CO₃²⁹⁺ as a triangle with a tail, lowest π state: a lower bound from the local energy of a combination of Slater functions

An electron moves around these fixed nuclei, with positions (x, y, z) in bohr:
  1: charge 6 at (0.29, 0, 0)
  2: charge 8 at (−0.92, 0.7, 0)
  3: charge 8 at (−0.92, −0.7, 0)
  4: charge 8 at (1.72, 0, 0)
E is the lowest level that is odd in z. In atomic units, without the constant repulsion between the nuclei, H = −∇²/2 + V, where V is the sum over the nuclei of −(charge)/(distance from the nucleus). The lowest such state is χ = z times a positive function, as it has no nodes beyond those that its symmetry forces. Since ∇²χ = 0, ∇²(χf) = χΔf, where Δf = ∇²f + 2∇χ·∇f/χ.
A variational calculation with many Gaussians gives E ≈ −21.89 (computed). The task is to prove a lower bound without a basis set.

Terms that are alike share a coefficient, and are written as sums:
  Σ is over all the nuclei
  Σ_A is over nucleus 1
  Σ_B is over nuclei 2 and 3
  Σ_C is over nucleus 4
  Σ_K is over the pairs (1, 2) and (1, 3), 1.4 apart
  Σ_L is over the pair (2, 3), 1.4 apart
  Σ_M is over the pair (1, 4), 1.4 apart
  Σ_T is over the triple (1, 2, 3)
Inside a sum, a, b and d are the electron's distances from the first, second and third nucleus. So |∇a| = 1 and Δa = 4/a, and c = ∇a·∇b is the cosine of the angle between the directions to the two nuclei. Also r² = x² + y² + z².

For a positive function P, which may have cusps but no kink across a surface, the local energy of φ = χP is
  W = Hφ/φ = V − ΔP/(2P).
For any state ψ of this symmetry, integration by parts gives ⟨ψ|H − W|ψ⟩ = ∫|∇ψ − ψ∇φ/φ|²/2 ≥ 0, so E ≥ inf W (Barta's inequality). If P is a linear combination of fixed functions, W ≥ a given bound is one linear constraint on the coefficients for each point, so the best bound comes from linear programs, and needs no integrals. Only a few constraints are active. Adding a multiple of f to P changes W at the rate ((V − W)f − Δf/2)/P. The sum of these rates, weighted by the active constraints' Lagrange multipliers, is the rate at which the best bound starts to change, so it gives the coefficient's sign. The exception is an f that outgrows P far away, as a negative coefficient would then make P negative. Limits are for ε → 0⁺. Where W diverges, the constraint is that its leading coefficient is not negative, and the rates are those of that coefficient. The rates use the printed coefficients. Multipliers and optimized values are only computed. The multipliers add up to 1, apart from those where W diverges, and negligible ones are left out. “Proved” means that P > 0 and W ≥ the bound were verified for all configurations by interval arithmetic on boxes, with 1/r as a coordinate far away, and with each pole bounded through its coefficient. Proved bounds are rounded down, and the gaps and their percentages come from the bounds and E as printed.

Far away, W tends to −k²/2 if P falls off as exp(−kr), so the bound can only approach E if k ≤ √(−2E) ≈ 6.62. Start with equal orbitals on all the nuclei, P = Σ(exp(−5.9a)). At a nucleus, W has a pole with coefficient 11.8/P minus the charge. For one nucleus of each kind:
  nucleus 1: P ≈ 1.001, coefficient 5.788
  nucleus 2: P ≈ 1.001, coefficient 3.788
  nucleus 4: P ≈ 1.000, coefficient 3.800
No pole is negative, and E ≥ −33.7 is proved, which leaves a gap of 12 to the computed E. W is lowest at (−0.5, 0, 0), 0.79 from nucleus 1, which is constraint (1).

Each new term comes from a scan of simple ones, with exponents and constants sized from the variational calculation. Every candidate in turn is added, with all the coefficients roughly optimized, and is set aside if that fails or makes them very large. One of the rest is picked by how close its bound comes to the computed E, with a penalty for a long formula. The other candidates shown are sampled afterwards, favouring those that gain, but leaving out any that beat it or nearly tie. Pairs of the candidates shown are tried too, though some may be skipped. A pair is kept only if it looks clearly better than those tried that include the term picked and have no tiny coefficient. The search also tries dropping a term that it added earlier. These tries are reported only when they are adopted.

Round 1. About 110 candidates are tried for a term βf, including these:
  f = Σ_M(exp(−1.18a − 4.72b)), Δf = Σ_M((−4.72/a − 18.88/b + 1.3924(17 + 8c)) exp(−1.18a − 4.72b)).
  f = exp(−10√(0.3 + r²)), Δf = (100r²/(0.3 + r²) + 10r²/((0.3 + r²)√(0.3 + r²)) − 50/√(0.3 + r²)) exp(−10√(0.3 + r²)).
  f = Σ_B(a exp(−5.9a)), Δf = Σ_B((4/a − 35.4 + 34.81a) exp(−5.9a)). It outgrows P far away, so β ≥ 0.
  f = Σ_C(exp(−5.9a)/(2 + a)), Δf = Σ_C((−23.6/(a(2 + a)) + 34.81/(2 + a) − 4/(a(2 + a)²) + 11.8/(2 + a)² + 2/(2 + a)³) exp(−5.9a)).
  f = Σ_K(ab exp(−2.95a − 2.95b)), Δf = Σ_K((4a/b + 4b/a − 5.9a(3 + c) − 5.9b(3 + c) + 2c + 17.405ab(1 + c)) exp(−2.95a − 2.95b)). It outgrows P far away, so β ≥ 0.
  f = Σ_T(abd exp(−2a − 2b − 2d)).
With all the coefficients optimized again:
  f | rate at (1) | best β | bound
  Σ_M(exp(−1.18a − 4.72b)) | −0.0032 | no gain (meaning under about 1% of what is left to gain)
  exp(−10√(0.3 + r²)) | 0.25 | 6.1 | −33.3
  Σ_B(a exp(−5.9a)) | 2.1 | 1.9 | −31.8
  Σ_C(exp(−5.9a)/(2 + a)) | −0.00020 | no gain
  Σ_K(ab exp(−2.95a − 2.95b)) | 5.0 | 19 | −28.1
  Σ_T(abd exp(−2a − 2b − 2d)) | 1.7 | 23 | −28.2
Keep Σ_K(ab exp(−2.95a − 2.95b)), so that P = Σ(exp(−5.9a)) + β Σ_K(ab exp(−2.95a − 2.95b)).
With β = 20, E ≥ −28.2 is proved, which leaves a gap of 6.3.
At the optimum, the active constraints are:
  (1) (1.04, 0, 0), 0.68 from nucleus 4: multiplier 0.98
  (2) (−0.72, 0.45, 0), 0.32 from nucleus 2: multiplier 0.02

Round 2. About 110 candidates are tried for a term γf, including these:
  f = x² exp(−5.9√(1 + r²))/(1 + r²), Δf = (2/(1 + r²) − 53.1x²/((1 + r²)√(1 + r²)) − 18x²/(1 + r²)² + 34.81r²x²/(1 + r²)² + 29.5r²x²/((1 + r²)²√(1 + r²)) + 8r²x²/(1 + r²)³) exp(−5.9√(1 + r²)).
  f = Σ_T((a + b + d) exp(−2a − 2b − 2d)).
  f = z² exp(−10√(0.3 + r²)), Δf = (6 + 100r²z²/(0.3 + r²) + 10r²z²/((0.3 + r²)√(0.3 + r²)) − 90z²/√(0.3 + r²)) exp(−10√(0.3 + r²)).
  f = Σ_K(exp(−5a − 5b)), Δf = Σ_K((−20/a − 20/b + 50 + 50c) exp(−5a − 5b)).
  f = Σ_K(b² exp(−5.9a)), Δf = Σ_K((10 − 23.6b²/a + 34.81b² − 23.6bc) exp(−5.9a)).
With all the coefficients optimized again:
  f | rates at (1), (2) | weighted sum | best γ | bound
  x² exp(−5.9√(1 + r²))/(1 + r²) | 0.016, −0.00080 | 0.016 | 230 | −26.7
  Σ_T((a + b + d) exp(−2a − 2b − 2d)) | −0.026, 0.15 | −0.022 | no gain
  z² exp(−10√(0.3 + r²)) | −0.00053, −0.00042 | −0.00053 | −220 | −27.9
  Σ_K(exp(−5a − 5b)) | −0.00095, 0.068 | 0.00043 | no gain
  Σ_K(b² exp(−5.9a)) | 7.2, −0.19 | 7.1 | 0.26 | −27.2
Keep x² exp(−5.9√(1 + r²))/(1 + r²), so that P = Σ(exp(−5.9a)) + β Σ_K(ab exp(−2.95a − 2.95b)) + γx² exp(−5.9√(1 + r²))/(1 + r²).
With γ = 200 and β = 10, E ≥ −26.8 is proved, which leaves a gap of 4.9.

Round 3. So far k = 5.9. Try other values in P = Σ(exp(−ka)) + β Σ_K(ab exp(−0.5ka − 0.5kb)) + γx² exp(−k√(1 + r²))/(1 + r²), optimizing the coefficients for each:
  k = 4.7: −26.45
  k = 5.2: −26.46
  k = 5.7: −26.61
  k = 5.9: −26.73
  k = 6.2: −26.92
  k = 6.6: −27.36
Keep k = 4.7, so that P = Σ(exp(−4.7a)) + β Σ_K(ab exp(−2.35a − 2.35b)) + γx² exp(−4.7√(1 + r²))/(1 + r²).
With γ = 40 and β = 2, E ≥ −26.6 is proved, which leaves a gap of 4.7.
At the optimum, the active constraints are:
  (1) (−0.14, 0.25, 0), 0.50 from nucleus 1: multiplier 0.43
  (2) (−0.89, 0.18, 0), 0.52 from nucleus 2: multiplier 0.4
  (3) (−0.96, 0, 0), 0.70 from nuclei 2 and 3: multiplier 0.17

Round 4. About 110 candidates are tried for a term δf, including these:
  f = Σ_A(a² exp(−4.7a)), Δf = Σ_A((10 − 37.6a + 22.09a²) exp(−4.7a)).
  f = Σ_B(a² exp(−4.7a)), Δf = Σ_B((10 − 37.6a + 22.09a²) exp(−4.7a)).
  f = Σ_K((a − b) exp(−4.7a)), Δf = Σ_K((4/a − 18.8(a − b)/a − 4/b + 9.4(c − 1) + 22.09(a − b)) exp(−4.7a)).
  f = Σ_B(exp(−10a)), Δf = Σ_B((100 − 40/a) exp(−10a)).
  f = Σ_K(exp(−5a − 5b)).
  f = Σ_T(exp(−1.6a − 1.6b − 1.6d)).
With all the coefficients optimized again:
  f | rates at (1), (2), (3) | weighted sum | best δ | bound
  Σ_A(a² exp(−4.7a)) | 0.169, −0.145, −0.102 | −0.0027 | no gain
  Σ_B(a² exp(−4.7a)) | −0.23, −0.081, 0.39 | −0.065 | no gain
  Σ_K((a − b) exp(−4.7a)) | 4.3, 0.073, 0.060 | 1.9 | 0.21 | −26.2
  Σ_B(exp(−10a)) | −0.024, −0.58, −0.33 | −0.30 | no gain
  Σ_K(exp(−5a − 5b)) | 0.14, −0.00071, −0.0068 | 0.059 | 15 | −26.1
  Σ_T(exp(−1.6a − 1.6b − 1.6d)) | 0.51, 0.48, 0.61 | 0.52 | 9.4 | −24.4
Keep Σ_T(exp(−1.6a − 1.6b − 1.6d)), so that P = Σ(exp(−4.7a)) + β Σ_K(ab exp(−2.35a − 2.35b)) + γx² exp(−4.7√(1 + r²))/(1 + r²) + δ Σ_T(exp(−1.6a − 1.6b − 1.6d)).
With δ = 9, γ = 36 and β = 0, E ≥ −24.5 is proved, which leaves a gap of 2.6.

Round 5. The term Σ_K(ab exp(−2.35a − 2.35b)) now adds little, as the others alone can reach −24.38.
Drop it, so that P = Σ(exp(−4.7a)) + γx² exp(−4.7√(1 + r²))/(1 + r²) + δ Σ_T(exp(−1.6a − 1.6b − 1.6d)).
With δ = 9 and γ = 35, E ≥ −24.5 is proved, which leaves a gap of 2.6.
At the optimum, the active constraints are:
  (1) (1.07, 0, 0), 0.65 from nucleus 4: multiplier 0.47
  (2) (−0.8, 0.41, 0), 0.31 from nucleus 2: multiplier 0.33
  (3) (0, 0.6, 0), 0.67 from nucleus 1: multiplier 0.2

Round 6. About 110 candidates are tried for a term βf, including these:
  f = Σ_K(ab exp(−5a − 5b)), Δf = Σ_K((4a/b + 4b/a − 10a(3 + c) − 10b(3 + c) + 2c + 50ab(1 + c)) exp(−5a − 5b)).
  f = Σ_M(exp(−2.35a − 2.35b)), Δf = Σ_M((−9.4/a − 9.4/b + 11.045(1 + c)) exp(−2.35a − 2.35b)).
  f = Σ_A(a² exp(−4.7a)). It outgrows P far away, so β ≥ 0.
  f = Σ_C(a exp(−4.7a)), Δf = Σ_C((4/a − 28.2 + 22.09a) exp(−4.7a)). It outgrows P far away, so β ≥ 0.
  f = Σ_K(exp(−2.35a − 4.7b)), Δf = Σ_K((−9.4/a − 18.8/b + 5.5225(5 + 4c)) exp(−2.35a − 4.7b)).
  f = Σ_M(exp(−0.94a − 3.76b)), Δf = Σ_M((−3.76/a − 15.04/b + 0.8836(17 + 8c)) exp(−0.94a − 3.76b)).
With all the coefficients optimized again:
  f | rates at (1), (2), (3) | weighted sum | best β | bound
  Σ_K(ab exp(−5a − 5b)) | −0.00039, 0.00054, 0.021 | 0.0042 | 41 | −24.31
  Σ_M(exp(−2.35a − 2.35b)) | 3.7, −0.0087, −0.064 | 1.7 | 5.3 | −23.85
  Σ_A(a² exp(−4.7a)) | 0.27, −0.22, 0.55 | 0.16 | 0.38 | −24.34
  Σ_C(a exp(−4.7a)) | 0.88, −0.00088, −0.020 | 0.41 | 0.69 | −24.22
  Σ_K(exp(−2.35a − 4.7b)) | −0.0028, 0.39, 0.15 | 0.16 | 5.2 | −24.15
  Σ_M(exp(−0.94a − 3.76b)) | 3.0, −0.0013, −0.029 | 1.4 | 5.4 | −23.89
Keep Σ_M(exp(−2.35a − 2.35b)), so that P = Σ(exp(−4.7a)) + γx² exp(−4.7√(1 + r²))/(1 + r²) + δ Σ_T(exp(−1.6a − 1.6b − 1.6d)) + β Σ_M(exp(−2.35a − 2.35b)).
With β = 5, δ = 15 and γ = −70, E ≥ −23.89 is proved, which leaves a gap of 2.0.
At the optimum, the active constraints are:
  (1) (−0.53, 0.58, 0), 0.41 from nucleus 2: multiplier 0.96
  (2) (0.5, 0.7, 0), 0.73 from nucleus 1: multiplier 0.04

Round 7. About 100 candidates are tried for a term ηf, including these:
  f = Σ_K(exp(−0.94a − 3.76b)), Δf = Σ_K((−3.76/a − 15.04/b + 0.8836(17 + 8c)) exp(−0.94a − 3.76b)).
  f = Σ_C(a exp(−10a)), Δf = Σ_C((4/a − 60 + 100a) exp(−10a)).
  f = Σ_C(a exp(−20a)), Δf = Σ_C((4/a − 120 + 400a) exp(−20a)).
  f = Σ_K(exp(−5a − 5b)).
With all the coefficients optimized again:
  f | best η | bound
  Σ_K(exp(−0.94a − 3.76b)) | 0.69 | −23.28
  Σ_C(a exp(−10a)) | no gain
  Σ_C(a exp(−20a)) | no gain
  Σ_K(exp(−5a − 5b)) | 14 | −23.34
Keep Σ_K(exp(−0.94a − 3.76b)), so that P = Σ(exp(−4.7a)) + γx² exp(−4.7√(1 + r²))/(1 + r²) + δ Σ_T(exp(−1.6a − 1.6b − 1.6d)) + β Σ_M(exp(−2.35a − 2.35b)) + η Σ_K(exp(−0.94a − 3.76b)).
With η = 0.7, β = 10, δ = 16 and γ = −84, E ≥ −23.32 is proved, which leaves a gap of 1.4.
At the optimum, the active constraints are:
  (1) (−0.98, 0.36, 0), 0.35 from nucleus 2: multiplier 0.66
  (2) (−0.5, 0, 0.3), 0.85 from nucleus 1: multiplier 0.18
  (3) (0.4, 0.6, 0), 0.61 from nucleus 1: multiplier 0.13
  (4) (−0.5, 0.5, 0), 0.47 from nucleus 2: multiplier 0.03
  (5) (1.72 + ε, 0, 0), on nucleus 4: the coefficient of 1/ε in W, multiplier 0.027

Round 8. About 100 candidates are tried for a term ζf, including these:
  f = Σ_A(a³ exp(−4.7a)), Δf = Σ_A((18a − 47a² + 22.09a³) exp(−4.7a)). It outgrows P far away, so ζ ≥ 0.
  f = Σ_L(exp(−5a − 5b)), Δf = Σ_L((−20/a − 20/b + 50 + 50c) exp(−5a − 5b)).
  f = Σ_B(exp(−10a)).
  f = Σ_L(exp(−2.35a − 2.35b)/(a + b)), Δf = Σ_L((−9.4/(a(a + b)) − 9.4/(b(a + b)) + 11.045(1 + c)/(a + b) − 4/(a(a + b)²) − 4/(b(a + b)²) + 9.4(1 + c)/(a + b)² + 4(1 + c)/(a + b)³) exp(−2.35a − 2.35b)).
  f = Σ_M(exp(−4.7a − 2.35b)), Δf = Σ_M((−18.8/a − 9.4/b + 5.5225(5 + 4c)) exp(−4.7a − 2.35b)).
With all the coefficients optimized again:
  f | best ζ | bound
  Σ_A(a³ exp(−4.7a)) | no gain
  Σ_L(exp(−5a − 5b)) | 24 | −22.94
  Σ_B(exp(−10a)) | −0.043 | −23.26
  Σ_L(exp(−2.35a − 2.35b)/(a + b)) | 1.4 | −22.97
  Σ_M(exp(−4.7a − 2.35b)) | no gain
Keep Σ_L(exp(−5a − 5b)), so that P = Σ(exp(−4.7a)) + γx² exp(−4.7√(1 + r²))/(1 + r²) + δ Σ_T(exp(−1.6a − 1.6b − 1.6d)) + β Σ_M(exp(−2.35a − 2.35b)) + η Σ_K(exp(−0.94a − 3.76b)) + ζ Σ_L(exp(−5a − 5b)).
With ζ = 30, η = 1.1, β = 2, δ = 11 and γ = −16, E ≥ −22.97 is proved, which leaves a gap of 1.1.
At the optimum, the active constraints are:
  (1) (0.34, 0.69, 0), 0.69 from nucleus 1: multiplier 0.38
  (2) (0.28, 0.67, 0), 0.67 from nucleus 1: multiplier 0.36
  (3) (0.1, 0.6, 0), 0.63 from nucleus 1: multiplier 0.17
  (4) (−0.55, 0.47, 0.03), 0.44 from nucleus 2: multiplier 0.09

Round 9. About 100 candidates are tried for a term κf, including these:
  f = x exp(−4.7√(1 + r²))/(1 + r²), Δf = (−32.9x/((1 + r²)√(1 + r²)) − 14x/(1 + r²)² + 22.09r²x/(1 + r²)² + 23.5r²x/((1 + r²)²√(1 + r²)) + 8r²x/(1 + r²)³) exp(−4.7√(1 + r²)).
  f = Σ_A(a exp(−4.7a)), Δf = Σ_A((4/a − 28.2 + 22.09a) exp(−4.7a)). It outgrows P far away, so κ ≥ 0.
  f = Σ_K(ab exp(−5a − 5b)).
  f = Σ_A(a³ exp(−4.7a)). It outgrows P far away, so κ ≥ 0.
  f = Σ_B(exp(−10a)).
  f = Σ_M((b − a) exp(−4.7b)), Δf = Σ_M((−4/a + 4/b − 18.8(b − a)/b + 9.4(c − 1) + 22.09(b − a)) exp(−4.7b)).
With all the coefficients optimized again:
  f | rates at (1), (2), (3), (4) | weighted sum | best κ | bound
  x exp(−4.7√(1 + r²))/(1 + r²) | 0.053, 0.047, 0.019, 0.0045 | 0.041 | 15 | −22.61
  Σ_A(a exp(−4.7a)) | 1.2, 1.1, 0.58, −0.27 | 0.93 | 0.90 | −22.63
  Σ_K(ab exp(−5a − 5b)) | −0.00020, 0.0012, 0.0088, 0.010 | 0.0028 | 160 | −22.85
  Σ_A(a³ exp(−4.7a)) | 0.42, 0.26, −0.027, −0.19 | 0.23 | 0.32 | −22.91
  Σ_B(exp(−10a)) | −0.0015, −0.0024, −0.0088, −0.51 | −0.049 | no gain
  Σ_M((b − a) exp(−4.7b)) | −0.0091, −0.014, −0.014, −0.0011 | −0.011 | no gain
Keep x exp(−4.7√(1 + r²))/(1 + r²), so that P = Σ(exp(−4.7a)) + γx² exp(−4.7√(1 + r²))/(1 + r²) + δ Σ_T(exp(−1.6a − 1.6b − 1.6d)) + β Σ_M(exp(−2.35a − 2.35b)) + η Σ_K(exp(−0.94a − 3.76b)) + ζ Σ_L(exp(−5a − 5b)) + κx exp(−4.7√(1 + r²))/(1 + r²).
With κ = 15, ζ = 90, η = 2, β = 3, δ = 18.6 and γ = −32, E ≥ −22.64 is proved, which leaves a gap of 0.75.

In all, P = Σ(exp(−4.7a)) − 32x² exp(−4.7√(1 + r²))/(1 + r²) + 18.6 Σ_T(exp(−1.6a − 1.6b − 1.6d)) + 3 Σ_M(exp(−2.35a − 2.35b)) + 2 Σ_K(exp(−0.94a − 3.76b)) + 90 Σ_L(exp(−5a − 5b)) + 15x exp(−4.7√(1 + r²))/(1 + r²)
gives E ≥ −22.64. The gap is 3.4% of the binding energy, −E.